# A lower bound for every wave function made of electron pairs in fixed orbitals: 8 electrons in 6 orbitals of CuN at 1.35 Å

CuN, with its nuclei 1.35 Å apart along z. We keep 8 electrons in 6 localized RHF/def2-SVP orbitals, and freeze the other 28. Filled in the mean field: 1 = σ(Cu–N), 2 = dyz(Cu), 3 = dx²−y²(Cu), 4 = py(N). Empty: 5 = σ*(Cu–N), 6 = px(N). Only h_pp and the Coulomb and exchange integrals are kept, as no others matter below.

H = Σ h_pq E_pq + ½ Σ (pq|rs) (E_pq E_rs − δ_qr E_ps), where E_pq = a†_p↑ a_q↑ + a†_p↓ a_q↓. It is defined by these rounded integrals, in units of 10 millihartree, with h_pq = h_qp and (pq|rs) = (qp|rs) = (rs|pq). Any others are zero.
h11 = −442, h22 = −531, h33 = −522, h44 = −351, h55 = −310, h66 = −383
(11|11) = 65, (11|22) = 50, (11|33) = 48, (11|44) = 55, (11|55) = 41, (11|66) = 57, (22|22) = 105, (22|33) = 96, (22|44) = 37, (22|55) = 47, (22|66) = 45, (33|33) = 104, (33|44) = 36, (33|55) = 46, (33|66) = 44, (44|44) = 62, (44|55) = 36, (44|66) = 58, (55|55) = 35, (55|66) = 39, (66|66) = 67
(12|12) = 1, (13|13) = 1, (14|14) = 6, (15|15) = 10, (16|16) = 4, (23|23) = 4, (24|24) = 1, (25|25) = 1, (26|26) = 1, (35|35) = 1, (36|36) = 1, (45|45) = 1, (46|46) = 3, (56|56) = 1

Proved bounds are rounded outwards, the gaps between them come from the printed numbers, and a number after “at most” is rounded up. Means, estimates and other approximate numbers below are rounded one at a time, so a list of them can miss its exact total in the last digit, and one that shows as zero may just be small.

Let E be the lowest energy of 8 electrons among states in which each of these orbitals is either empty or doubly occupied (seniority zero). They include perfect pairing, the antisymmetrized geminal power and pair coupled cluster in these orbitals, so a lower bound on E limits the expectation value of H in any of those wave functions.

## Pairs as hard-core bosons

Let b_p = a_p↓ a_p↑ and N_p = b_p†b_p, which is 0 or 1. The b of different orbitals commute, and b_p b_p† = 1 − N_p. On these states
H = Σ_p (2 h_pp + (pp|pp)) N_p + Σ_{p<q} (4 (pp|qq) − 2 K_pq) N_p N_q + Σ_{p<q} K_pq (b_p†b_q + b_q†b_p),
with K_pq = (pq|pq). Count departures from the mean-field state Φ by x_i = 1 − N_i for its filled orbitals and x_a = N_a for its empty ones. Then the first two sums are
D = −2094 + 223 x1 + 237 x2 + 230 x3 + 142 x4 + 69 x5 + 99 x6 + 198 x1x2 + 190 x1x3 + 208 x1x4 − 144 x1x5 − 220 x1x6 + 376 x2x3 + 146 x2x4 − 186 x2x5 − 178 x2x6 + 144 x3x4 − 182 x3x5 − 174 x3x6 − 142 x4x5 − 226 x4x6 + 154 x5x6

## A trial state

Moving a pair from i to a raises D by some Δ. If that were the only excitation, it would have the amplitude −t, with t = K/(Δ/2 + √(Δ²/4 + K²)), and would lower the energy by K t. These are the main ones.

| i → a | K | Δ | t | K t |
| --- | --- | --- | --- | --- |
| 1 → 5 | 10 | 148 | 0.067 | 0.67 |
| 1 → 6 | 4 | 102 | 0.039 | 0.16 |
| 2 → 5 | 1 | 120 | 0.008 | 0.01 |
| 2 → 6 | 1 | 158 | 0.006 | 0.01 |
| 3 → 5 | 1 | 117 | 0.009 | 0.01 |
| 3 → 6 | 1 | 155 | 0.006 | 0.01 |
| 4 → 5 | 1 | 69 | 0.014 | 0.01 |
| 4 → 6 | 3 | 15 | 0.193 | 0.58 |

Tuning the amplitudes numerically for the lowest energy gives
ψ = exp(−0.07 b5†b1 − 0.03 b6†b1 − 0.01 b5†b2 − 0.01 b5†b3 − 0.01 b6†b3 − 0.01 b5†b4 − 0.18 b6†b4) Φ.
Summing exactly over its 14 configurations gives ⟨x⟩ ≈ (0.006, 0.000, 0.000, 0.031, 0.005, 0.032). D has the mean −2092.674 and the hops −2.666, both rounded up, so E ≤ −2095.34.

## A nearly linear bound on D

The squares will need a positive multiple of each x, so first get rid of most of D's products. They are large, but they are nearly those of the square of the total charge. With y_i = −x_i and y_a = x_a, the sum Σ y is zero, so we may subtract (Σ λ_p y_p)(Σ y). That takes λ_p + λ_q from the coefficient of each y_p y_q, and λ_p from that of x_p, as x² = x. If every y_p y_q had the same coefficient, taking each λ to be half of it would remove them all. In general we tune the λ numerically for the best final bound, together with the bounds on the products that remain. That tuning allows the square of any combination of the b, or of the b†, and not only the simpler squares in the next section. Tuning the λ, with general squares and nothing rounded, reaches a lower bound of about −2095.37 (computed, not proved). With
λ = (119, 77, 71, 89, 53, 101),
D = −2094 + 104 x1 + 160 x2 + 159 x3 + 53 x4 + 16 x5 − 2 x6 + 2 x1x2 + 28 x1x5 + 228 x2x3 − 20 x2x4 − 56 x2x5 − 16 x3x4 − 58 x3x5 − 2 x3x6 − 36 x4x6
Keep each positive product k_ia x_i x_a whose filled and empty orbitals are joined by a hop, and drop the other positive products. Bound each negative one by its own x, using x_p (1 − x_q) ≥ 0:
−20 x2x4 ≥ −20 x2, −56 x2x5 ≥ −56 x2, −16 x3x4 ≥ −16 x3, −58 x3x5 ≥ −58 x3, −2 x3x6 ≥ −2 x3, −36 x4x6 ≥ −36 x4
That leaves
D ≥ −2094 + 104 x1 + 84 x2 + 83 x3 + 17 x4 + 16 x5 − 2 x6 + 28 x1x5

## Squares that vanish to first order

To first order in its amplitudes, a state like ψ is annihilated by B_i = b_i† + Σ_a t_ia b_a† and by B_a = b_a + Σ_i t_ia b_i. Subtract Σ z_p B_p†B_p from H. Subtract the square of b_i†b_a + t_ia too, with the weight k_ia, which uses up a kept product and costs k_ia t_ia². That removes the hop between i and a exactly if t_ia = K_ia/(z_i + z_a + k_ia). The squares of the B also contain z_p x_p + r_p (1 − x_p), where r_p = Σ_q z_q t_pq², which we round up, and the r are what lowers the bound. A hop c between two filled or two empty orbitals becomes a square when |c| (x_p + x_q) is added, so that is taken from the x too. The z should be as large as all this allows. Subtracting μ Σ y trades the filled orbitals' coefficients against the empty ones'. The numerically tuned value μ = −6 leaves room for
z = (90.2, 72, 71.9, 4.6, 21.8, 4)
B1 = b1† + (10/140) b5† + (4/94.2) b6†
B2 = b2† + (1/93.8) b5† + (1/76) b6†
B3 = b3† + (1/93.7) b5† + (1/75.9) b6†
B4 = b4† + (1/26.4) b5† + (3/8.6) b6†
B5 = b5 + (10/140) b1 + (1/93.8) b2 + (1/93.7) b3 + (1/26.4) b4
B6 = b6 + (4/94.2) b1 + (1/76) b2 + (1/75.9) b3 + (3/8.6) b4

The squares' cross terms also change the hops between two filled or two empty orbitals, to c = K_pq − Σ_s z_s t_ps t_qs. The table below adds up their unrounded sizes for each orbital, and rounds up. The c are about
0.98 for 1–2, 0.98 for 1–3, 5.88 for 1–4, 4.00 for 2–3, 0.97 for 2–4, −0.03 for 3–4, 0.65 for 5–6

| orbital | coefficient of x, with μ | z | r | sizes of its leftover hops | what is left |
| --- | --- | --- | --- | --- | --- |
| 1 | 98 | 90.2 | 0.119 | 7.85 | 0.069 |
| 2 | 78 | 72 | 0.004 | 5.96 | 0.044 |
| 3 | 77 | 71.9 | 0.004 | 5.01 | 0.094 |
| 4 | 11 | 4.6 | 0.519 | 6.89 | 0.029 |
| 5 | 22 | 21.8 | 0.484 | 0.65 | 0.034 |
| 6 | 4 | 4 | 0.748 | 0.65 | 0.098 |

No leftover is negative. The terms k t² add up to at most 0.143. Hence E ≥ −2094 − 0.119 − 0.004 − 0.004 − 0.519 − 0.484 − 0.748 − 0.143 = −2096.021.

The lower bound is at most 0.69 below the upper bound. Evaluating each nonnegative part in ψ shows where that slack lies.

| part | slack |
| --- | --- |
| the squares for the filled orbitals | 0.16 |
| the squares for the empty orbitals | 0.13 |
| the squares for the leftover hops | 0.37 |
| the squares of the b_i†b_a + t | 0.00 |
| the products that were dropped or bounded | 0.01 |
| the leftover terms in x, and rounding | 0.01 |
| rounding of the total and of the rows above | 0.01 |

## Putting the other hops to work

A hop K between two filled or two empty orbitals was paid for by the plain square of b_p + b_q or its adjoint, which doesn't vanish on ψ. Use the square of B_p + B_q instead. It pays for part of the main hops as well, and should win back up to about K Σ_s (t_ps + t_qs)².

| hop | K | estimated gain |
| --- | --- | --- |
| 1–2 | 1 | 0.01 |
| 1–3 | 1 | 0.01 |
| 1–4 | 6 | 0.99 |
| 2–3 | 4 | 0.00 |
| 2–4 | 1 | 0.13 |
| 5–6 | 1 | 0.16 |

Do this for 1–4, 2–4 and 5–6, and skip any hop whose estimate is under 5% of the largest. So subtract Σ Z_pq B_p†B_q, where the matrix Z has z on its diagonal and these K off it, and is positive definite. The amplitudes must now solve Σ_j Z_ij t_ja + Σ_b t_ib Z_ba + k_ia t_ia = K_ia, and r_p = Σ t_pq Z_qs t_sp. With μ = −9, take
z = (93, 69.9, 68.9, 8.1, 25.1, 7.1)
B1 = b1† + 0.0678 b5† + 0.0282 b6†
B2 = b2† + 0.0103 b5† + 0.0105 b6†
B3 = b3† + 0.0105 b5† + 0.013 b6†
B4 = b4† + 0.012 b5† + 0.1848 b6†
B5 = b5 + 0.0678 b1 + 0.0103 b2 + 0.0105 b3 + 0.012 b4
B6 = b6 + 0.0282 b1 + 0.0105 b2 + 0.013 b3 + 0.1848 b4

The squares' cross terms also change the hops between two filled or two empty orbitals, to c = K_pq − Z_pq − Σ t_ps Z_su t_uq. The table below adds up their unrounded sizes for each orbital, and rounds up. The c are about
0.98 for 1–2, 0.98 for 1–3, −0.07 for 1–4, 4.00 for 2–3, −0.02 for 2–4, −0.02 for 3–4, −0.29 for 5–6

| orbital | coefficient of x, with μ | z | r | sizes of its leftover hops | what is left |
| --- | --- | --- | --- | --- | --- |
| 1 | 95 | 93 | 0.125 | 2.03 | 0.095 |
| 2 | 75 | 69.9 | 0.004 | 5 | 0.104 |
| 3 | 74 | 68.9 | 0.005 | 5 | 0.105 |
| 4 | 8 | 8.1 | 0.251 | 0.12 | 0.031 |
| 5 | 25 | 25.1 | 0.454 | 0.3 | 0.054 |
| 6 | 7 | 7.1 | 0.437 | 0.3 | 0.037 |

No leftover is negative. Rounding the amplitudes leaves hops between filled and empty orbitals whose sizes add up to at most 0.014. The terms k t² add up to at most 0.129. Hence E ≥ −2094 − 0.125 − 0.004 − 0.005 − 0.251 − 0.454 − 0.437 − 0.014 − 0.129 = −2095.419.

The lower bound is at most 0.08 below the upper bound. Evaluating each nonnegative part in ψ shows where that slack lies.

| part | slack |
| --- | --- |
| the squares for the filled orbitals | 0.01 |
| the squares for the empty orbitals | 0.00 |
| the squares for the leftover hops | 0.03 |
| the squares of the b_i†b_a + t | 0.00 |
| the products that were dropped or bounded | 0.01 |
| the leftover terms in x, and rounding | 0.02 |
| rounding of the total and of the rows above | 0.01 |

## Testing a natural-orbital functional

Piris's functional PNOF7 prescribes the means of x_p x_q and b_p†b_q directly, without a wave function. Pair the orbitals as 1–5 and 4–6, and let φ_p = √(⟨x_p⟩(1 − ⟨x_p⟩)). The two orbitals of a pair are excited together, with ⟨b_i†b_a⟩ = −φ_i. Orbitals of different pairs are excited independently, and yet have ⟨b_p†b_q⟩ = −φ_p φ_q. With ⟨x⟩ = 0.007 and 0.059 for the pairs, which is near its minimum, and 0 for any other orbital, its energy is about −2095.63. That is below the bound, so no paired state has these means, and some part of the proof must be negative for them.

| part | value for PNOF7 |
| --- | --- |
| the squares for the filled orbitals | −0.28 |
| the squares for the empty orbitals | −0.02 |
| the squares for the leftover hops | 0.05 |
| the squares of the b_i†b_a + t | 0.01 |
| the products that were dropped or bounded | 0.00 |
| the leftover terms in x, and rounding | 0.02 |
| rounding of the total and of the rows above | 0.01 |

## Result

So, rounding outwards, −2095.42 ≤ E ≤ −2095.34 is proved for this Hamiltonian. The window is 0.08 wide (about 0.80 millihartree), against the 1.34 by which the upper bound lies below the mean-field determinant. Diagonalizing in floating point gives E ≈ −2095.35, which isn't part of the proof.

# The same method for 8 electrons in 6 orbitals of CuN at 3.65 Å

CuN, with its nuclei 3.65 Å apart along z. We keep 8 electrons in 6 localized RHF/def2-SVP orbitals, and freeze the other 28. Filled in the mean field: 1 = σ(Cu–N), 2 = dyz(Cu), 3 = dx²−y²(Cu), 4 = py(N). Empty: 5 = σ*(Cu–N), 6 = px(N). Only h_pp and the Coulomb and exchange integrals are kept, as no others matter below.

H = Σ h_pq E_pq + ½ Σ (pq|rs) (E_pq E_rs − δ_qr E_ps), where E_pq = a†_p↑ a_q↑ + a†_p↓ a_q↓. It is defined by these rounded integrals, in units of 10 millihartree, with h_pq = h_qp and (pq|rs) = (qp|rs) = (rs|pq). Any others are zero.
h11 = −235, h22 = −411, h33 = −411, h44 = −245, h55 = −225, h66 = −251
(11|11) = 42, (11|22) = 20, (11|33) = 20, (11|44) = 46, (11|55) = 28, (11|66) = 48, (22|22) = 102, (22|33) = 94, (22|44) = 14, (22|55) = 32, (22|66) = 14, (33|33) = 102, (33|44) = 14, (33|55) = 31, (33|66) = 14, (44|44) = 67, (44|55) = 28, (44|66) = 63, (55|55) = 27, (55|66) = 28, (66|66) = 73
(14|14) = 2, (15|15) = 12, (16|16) = 2, (23|23) = 4, (25|25) = 1, (35|35) = 1, (45|45) = 1, (46|46) = 3, (56|56) = 1

Let E be the lowest energy of 8 electrons among states in which each of these orbitals is either empty or doubly occupied (seniority zero).

## Pairs as hard-core bosons

On these states
H = Σ_p (2 h_pp + (pp|pp)) N_p + Σ_{p<q} (4 (pp|qq) − 2 K_pq) N_p N_q + Σ_{p<q} K_pq (b_p†b_q + b_q†b_p),
with K_pq = (pq|pq). Count departures from the mean-field state Φ by x_i = 1 − N_i for its filled orbitals and x_a = N_a for its empty ones. Then the first two sums are
D = −1471 + 88 x1 + 216 x2 + 216 x3 + 131 x4 + 23 x5 + 117 x6 + 80 x1x2 + 80 x1x3 + 180 x1x4 − 88 x1x5 − 188 x1x6 + 368 x2x3 + 56 x2x4 − 126 x2x5 − 56 x2x6 + 56 x3x4 − 122 x3x5 − 56 x3x6 − 110 x4x5 − 246 x4x6 + 110 x5x6

## A trial state

| i → a | K | Δ | t | K t |
| --- | --- | --- | --- | --- |
| 1 → 5 | 12 | 23 | 0.427 | 5.12 |
| 1 → 6 | 2 | 17 | 0.116 | 0.23 |
| 2 → 5 | 1 | 113 | 0.009 | 0.01 |
| 3 → 5 | 1 | 117 | 0.009 | 0.01 |
| 4 → 5 | 1 | 44 | 0.023 | 0.02 |
| 4 → 6 | 3 | 2 | 0.721 | 2.16 |

Tuning the amplitudes numerically for the lowest energy gives
ψ = exp(−0.48 b5†b1 − 0.01 b6†b1 − 0.01 b5†b2 − 0.01 b5†b3 − 0.92 b6†b4) Φ.
Summing exactly over its 11 configurations gives ⟨x⟩ ≈ (0.187, 0.000, 0.000, 0.458, 0.187, 0.458). D has the mean −1466.44 and the hops −12.38, both rounded up, so E ≤ −1478.82.

## A nearly linear bound on D

With y_i = −x_i and y_a = x_a, the sum Σ y is zero, so we may subtract (Σ λ_p y_p)(Σ y). Tuning the λ, with general squares and nothing rounded, reaches a lower bound of about −1479.84 (computed, not proved). With
λ = (79, −45, −45, 101, 9, 101),
D = −1471 + 9 x1 + 261 x2 + 261 x3 + 30 x4 + 14 x5 + 16 x6 + 46 x1x2 + 46 x1x3 − 8 x1x6 + 458 x2x3 − 162 x2x5 − 158 x3x5 − 44 x4x6
Drop the positive products. Bound each negative one by its own x, using x_p (1 − x_q) ≥ 0:
−8 x1x6 ≥ −8 x1, −162 x2x5 ≥ −162 x2, −158 x3x5 ≥ −158 x3, −44 x4x6 ≥ −44 x4
That leaves
D ≥ −1471 + x1 + 99 x2 + 103 x3 − 14 x4 + 14 x5 + 16 x6

## Squares that vanish to first order

Subtract Σ z_p B_p†B_p from H. That removes the hop between i and a exactly if t_ia = K_ia/(z_i + z_a). The numerically tuned value μ = 14 leaves room for
z = (15.4, 108.9, 112.9, 0.8, 5.1, 2.6)
B1 = b1† + (12/20.5) b5† + (2/18) b6†
B2 = b2† + (1/114) b5†
B3 = b3† + (1/118) b5†
B4 = b4† + (1/5.9) b5† + (3/3.4) b6†
B5 = b5 + (12/20.5) b1 + (1/114) b2 + (1/118) b3 + (1/5.9) b4
B6 = b6 + (2/18) b1 + (3/3.4) b4

The squares' cross terms also change the hops between two filled or two empty orbitals, to c = K_pq − Σ_s z_s t_ps t_qs. The table below adds up their unrounded sizes for each orbital, and rounds up. The c are about
−0.03 for 1–2, −0.03 for 1–3, 1.24 for 1–4, 4.00 for 2–3, −0.01 for 2–4, −0.01 for 3–4, −0.12 for 5–6

| orbital | coefficient of x, with μ | z | r | sizes of its leftover hops | what is left |
| --- | --- | --- | --- | --- | --- |
| 1 | 15 | 15.4 | 1.78 | 1.3 | 0.08 |
| 2 | 113 | 108.9 | 0.001 | 4.04 | 0.061 |
| 3 | 117 | 112.9 | 0.001 | 4.04 | 0.061 |
| 4 | 0 | 0.8 | 2.171 | 1.26 | 0.111 |
| 5 | 0 | 5.1 | 5.317 | 0.13 | 0.087 |
| 6 | 2 | 2.6 | 0.813 | 0.13 | 0.083 |

No leftover is negative. Hence E ≥ −1471 − 1.78 − 0.001 − 0.001 − 2.171 − 5.317 − 0.813 = −1481.083.

The lower bound is at most 2.27 below the upper bound.

| part | slack |
| --- | --- |
| the squares for the filled orbitals | 0.25 |
| the squares for the empty orbitals | 0.15 |
| the squares for the leftover hops | 0.91 |
| the products that were dropped or bounded | 0.81 |
| the leftover terms in x, and rounding | 0.13 |
| rounding of the total and of the rows above | 0.02 |

## Putting the other hops to work

A hop K between two filled or two empty orbitals was paid for by the plain square of b_p + b_q or its adjoint, which doesn't vanish on ψ. Use the square of B_p + B_q instead.

| hop | K | estimated gain |
| --- | --- | --- |
| 1–4 | 2 | 3.11 |
| 2–3 | 4 | 0.00 |
| 5–6 | 1 | 1.59 |

Do this for 1–4 and 5–6, and skip any hop whose estimate is under 5% of the largest. So subtract Σ Z_pq B_p†B_q, where the matrix Z has z on its diagonal and these K off it, and is positive definite. The amplitudes must now solve Σ_j Z_ij t_ja + Σ_b t_ib Z_ba = K_ia, and r_p = Σ t_pq Z_qs t_sp. With μ = 15, take
z = (17.1, 109.9, 113.9, 1.9, 3.9, 1.7)
B1 = b1† + 0.5901 b5† − 0.0203 b6†
B2 = b2† + 0.0088 b5† − 0.0001 b6†
B3 = b3† + 0.0085 b5† − 0.0001 b6†
B4 = b4† − 0.1856 b5† + 0.8962 b6†
B5 = b5 + 0.5901 b1 + 0.0088 b2 + 0.0085 b3 − 0.1856 b4
B6 = b6 − 0.0203 b1 − 0.0001 b2 − 0.0001 b3 + 0.8962 b4

The squares' cross terms also change the hops between two filled or two empty orbitals, to c = K_pq − Z_pq − Σ t_ps Z_su t_uq. The table below adds up their unrounded sizes for each orbital, and rounds up. The c are about
−0.02 for 1–2, −0.02 for 1–3, −0.07 for 1–4, 4.00 for 2–3, 0.00 for 2–4, 0.00 for 3–4, −0.54 for 5–6

| orbital | coefficient of x, with μ | z | r | sizes of its leftover hops | what is left |
| --- | --- | --- | --- | --- | --- |
| 1 | 16 | 17.1 | 1.335 | 0.12 | 0.115 |
| 2 | 114 | 109.9 | 0.001 | 4.03 | 0.071 |
| 3 | 118 | 113.9 | 0.001 | 4.03 | 0.071 |
| 4 | 1 | 1.9 | 1.168 | 0.08 | 0.188 |
| 5 | −1 | 3.9 | 5.599 | 0.55 | 0.149 |
| 6 | 1 | 1.7 | 1.461 | 0.55 | 0.211 |

No leftover is negative. Rounding the amplitudes leaves hops between filled and empty orbitals whose sizes add up to at most 0.01. Hence E ≥ −1471 − 1.335 − 0.001 − 0.001 − 1.168 − 5.599 − 1.461 − 0.01 = −1480.575.

The lower bound is at most 1.76 below the upper bound.

| part | slack |
| --- | --- |
| the squares for the filled orbitals | 0.16 |
| the squares for the empty orbitals | 0.11 |
| the squares for the leftover hops | 0.41 |
| the products that were dropped or bounded | 0.81 |
| the leftover terms in x, and rounding | 0.25 |
| rounding of the total and of the rows above | 0.02 |

## Testing a natural-orbital functional

Piris's functional PNOF7 prescribes the means of x_p x_q and b_p†b_q directly, without a wave function. Pair the orbitals as 1–5 and 4–6, and let φ_p = √(⟨x_p⟩(1 − ⟨x_p⟩)). With ⟨x⟩ = 0.232 and 0.493 for the pairs, which is near its minimum, and 0 for any other orbital, its energy is about −1481.26. That is below the bound, so no paired state has these means, and some part of the proof must be negative for them.

| part | value for PNOF7 |
| --- | --- |
| the squares for the filled orbitals | −1.96 |
| the squares for the empty orbitals | −0.66 |
| the squares for the leftover hops | 0.72 |
| the products that were dropped or bounded | 0.94 |
| the leftover terms in x, and rounding | 0.28 |
| rounding of the total and of the rows above | −0.01 |

## Result

So, rounding outwards, −1480.58 ≤ E ≤ −1478.82 is proved for this Hamiltonian. The window is 1.76 wide (about 18 millihartree), against the 7.82 by which the upper bound lies below the mean-field determinant. Diagonalizing in floating point gives E ≈ −1478.90, which isn't part of the proof.